An electron in a layer with an electric field: hypervirial bounds

In effective atomic units, H = −½ d²/dz² + z acts in the 1D continuum region 0 < z < 3, with ψ = 0 on both walls. The electric force is 1, towards the left wall. Use moments of the density to locate E, the second level, and its force on the wall at z = R = 3, meaning −∂E/∂R at fixed potential.

Bounds, including intermediate ones, are rounded outwards (lower ones down, upper ones up). Gaps come from the printed numbers.

With z = 3x and e = 18E, u = ψ obeys −u″ + Qu = eu, where Q = 54x. Let ∫u² dx = 1 and w = u′(1)². For g(0) = 0, the commutator with g∂ + ∂g gives ⟨Dg⟩ = g(1)w, where Dg = ½g‴ + 2(e − Q)g′ − Q′g. So
  g = x: w = 2e − 162⟨x⟩
  g = x²: w = 4e⟨x⟩ − 270⟨x²⟩
  g = x³: w = 6e⟨x²⟩ + 3 − 378⟨x³⟩
  g = x⁴: w = 8e⟨x³⟩ + 12⟨x⟩ − 486⟨x⁴⟩
  g = x⁵: w = 10e⟨x⁴⟩ + 30⟨x²⟩ − 594⟨x⁵⟩
  g = x⁶: w = 12e⟨x⁵⟩ + 60⟨x³⟩ − 702⟨x⁶⟩
  g = x⁷: w = 14e⟨x⁶⟩ + 105⟨x⁴⟩ − 810⟨x⁷⟩
  g = x⁸: w = 16e⟨x⁷⟩ + 168⟨x⁵⟩ − 918⟨x⁸⟩
If Dg > 0 inside and g(1) ≤ 0, the two sides have opposite signs, so no level has that e. Dg is linear in e, so checking two energies excludes all between. The windows below are placed knowing the levels, from local-energy bounds.

g = x − 64x² + 441x³ − 1152x⁴ + 1440x⁵ − 876x⁶ + 210x⁷ has g(1) = 0 and
  Dg = e(2 − 256x + 2646x² − 9216x³ + 14400x⁴ − 10512x⁵ + 2940x⁶) + 1323 − 13986x + 60480x² − 219258x³ + 581922x⁴ − 855360x⁵ + 614952x⁶ − 170100x⁷.
At e = 44 that is 1411 − 25250x + 176904x² − 624762x³ + 1215522x⁴ − 1317888x⁵ + 744312x⁶ − 170100x⁷, which stays above 3.5 on 0 < x < 1, coming closest near x = 0.51.
At e = 47 that is 1417 − 26018x + 184842x² − 652410x³ + 1258722x⁴ − 1349424x⁵ + 753132x⁶ − 170100x⁷, which stays above 1.1 on 0 < x < 1, coming closest near x = 0.55.
This excludes 44 ≤ e ≤ 47.

g = x − 12x² − 34x³ + 469x⁴ − 1357x⁵ + 1761x⁶ − 1094x⁷ + 266x⁸ has g(1) = 0 and
  Dg = e(2 − 48x − 204x² + 3752x³ − 13570x⁴ + 21132x⁵ − 15316x⁶ + 4256x⁷) − 102 + 5466x − 37470x² + 118512x³ − 342804x⁴ + 850746x⁵ − 1236222x⁶ + 886140x⁷ − 244188x⁸.
At e = 52 that is 2 + 2970x − 48078x² + 313616x³ − 1048444x⁴ + 1949610x⁵ − 2032654x⁶ + 1107452x⁷ − 244188x⁸, which stays above 1.8 on 0 < x < 1, coming closest near x = 0.55.
At e = 57 that is 12 + 2730x − 49098x² + 332376x³ − 1116294x⁴ + 2055270x⁵ − 2109234x⁶ + 1128732x⁷ − 244188x⁸, which stays above 1.3 on 0 < x < 1, coming closest near x = 0.61.
This excludes 52 ≤ e ≤ 57.

Local-energy bounds show that the second level is the only one between e = 57 and 92, with the next Δ ≈ 49.1 higher. For each degree of g, linear programs extend chains of excluded windows inwards from those two values until the steps become small, each aimed part of the way to the known level and checked exactly. On what is left, any g with g(1) = 1 puts w between the extremes of Dg.
degree | new windows | e ≥ | e ≤ | gap/Δ | w ≥ | w ≤ | seconds
4 | 0 | 57 | 92 | 0.71 | – | – | 0.05
6 | 0 | 57 | 92 | 0.71 | – | – | 0.07
8 | 3 | 59 | 92 | 0.67 | – | – | 0.1
10 | 6 | 64 | 92 | 0.57 | – | – | 0.2
12 | 14 | 66.6 | 68.5 | 0.039 | 48.4 | 51.9 | 0.5
14 | 13 | 67.08 | 67.43 | 0.0071 | 49.24 | 49.92 | 0.6
16 | 14 | 67.266 | 67.282 | 3.3e-4 | 49.604 | 49.634 | 0.7
The best of these give 3.73700 ≤ E ≤ 3.73789, and the force w/(2R³) = w/54 lies between 0.91859 and 0.91915.

The eigenfunction has e ≈ 67.27, ⟨x⟩ ≈ 0.5242 and ⟨x²⟩ ≈ 0.3387 (uncertified), so the first relation reads w ≈ 134.54 − 84.92 ≈ 49.6.